Lowest level of a hexomino with repulsive and attractive walls

· A B C
D E · ·
F · · ·

In the union of these 6 unit squares, a particle has the energy ∫|∇ψ|² + ∮αψ², so that ∂ψ/∂n + αψ = 0 on the boundary. Here α = −1 along the top of D, the top of ABC and the right of C; and α = 5 on every other wall. Bound the lowest eigenvalue λ, in the continuum, and decide its sign. Which shared edges matter most to the lower bound?

Bounds are rounded outwards (lower ones down, upper ones up). Gaps and losses come from the printed numbers.

A constant ψ gives λ ≤ (5×9 − 1×5)/6 = 20/3. Along a straight run of squares, the energy per unit probability is at least the lowest level of an interval with the same length and end coefficients.

direction | runs | length | α at the ends | level ≥
along x | ABC | 3 | −1, 5 | −0.9933
along x | DE | 2 | 5, 5 | 1.7261
along x | F | 1 | 5, 5 | 5.2187
along y | AE, DF | 2 | −1, 5 | −0.9465
along y | B, C | 1 | −1, 5 | −0.4356

No square's two runs are cheaper than A's, so slicing gives λ ≥ −1.9398.

From above, try a piecewise bilinear ψ with these corner values:

 ·  0  2  7 19
 0  0  0  1  3
 0  0  0  ·  ·
 0  0  ·  ·  ·

Summed over A to F, ∫|∇ψ|² = (16 + 166 + 1120 + 0 + 0 + 0)/6 = 217 and ∫ψ² = (16 + 304 + 2560 + 0 + 0 + 0)/36 = 80. The integral of ψ² is 347 where α = −1 and 14/3 where α = 5. So λ ≤ −4/3 ≤ −1.333.

Hersch's method gives each shared edge its own number p, and adds p∫ψ² over that edge to the energy on one side and −p∫ψ² on the other, which changes nothing in total. Each square then separates into intervals with these Robin coefficients at their ends (α at walls), and λ is at least the lowest square's level. The table gives each interval's two coefficients and its ground state, with rounded constants and coordinates measured within the square, and adds up the exact levels, each rounded down.

square | x ends: ground state | y ends: ground state | level ≥
A | (5, −1.09): sinh(0.828x + 0.17) | (2.17, −1): sinh(0.854y + 0.42) | −0.6853 − 0.7288 = −1.4141
B | (1.09, −1.01): sinh(0.998x + 1.6) | (5, −1): sinh(0.660y + 0.13) | −0.9960 − 0.4356 = −1.4316
C | (1.01, −1): sinh(0.998x + 2.6) | (5, −1): sinh(0.660y + 0.13) | −0.9969 − 0.4356 = −1.4325
D | (5, −1.11): sinh(0.861x + 0.17) | (2.58, −1): sinh(0.815y + 0.33) | −0.7422 − 0.6646 = −1.4068
E | (1.11, 5): sin(1.78(1−x) + 0.34) | (5, −2.17): sinh(2.15y + 0.46) | 3.1842 − 4.6073 = −1.4231
F | (5, 5): sin(2.28x + 0.43) | (5, −2.58): sinh(2.57y + 0.57) | 5.2187 − 6.6066 = −1.3879

Hence λ ≥ −1.4325, set by C. Subdividing tightens this. Each row below uses the optimal p on its grid for the lower bound, and Rayleigh–Ritz with piecewise biquadratic functions for the upper one. The best trial state's kinetic energy is 2.99. Graded parts grow as 1:3:5:… from both ends.

parts per side | numbers p | functions | lower | upper | gap/kinetic energy | time
1 | 5 | 39 | −1.4321 | −1.4283 | 0.13% | 6 ms
2 equal | 34 | 125 | −1.43117 | −1.43038 | 0.026% | 10 ms
4 graded | 164 | 441 | −1.43078 | −1.43059 | 0.0064% | 20 ms
8 graded | 712 | 1649 | −1.430674 | −1.430628 | 0.0015% | 60 ms
16 graded | 2960 | 6369 | −1.430644 | −1.430632 | 0.00040% | 0.2 s

The attraction pulls λ below zero, which the bilinear trial state is the first to prove.

The undivided squares give −1.433 with optimal p. Here one edge at a time is held at p = 0, a plain Neumann cut, and the others are re-optimized.

edge | size of its best p | λ ≥ | loss
B–C | 1.01 | −1.875 | 0.442
A–B | 1.10 | −1.502 | 0.069
A–E | 2.17 | −1.443 | 0.010
D–E | 1.12 | −1.433 | <0.001
D–F | 2.59 | −1.433 | <0.001

The largest p, 2.59 at D–F, isn't the most needed: its two squares hold <0.1% of the best trial state, and those of B–C hold 99%.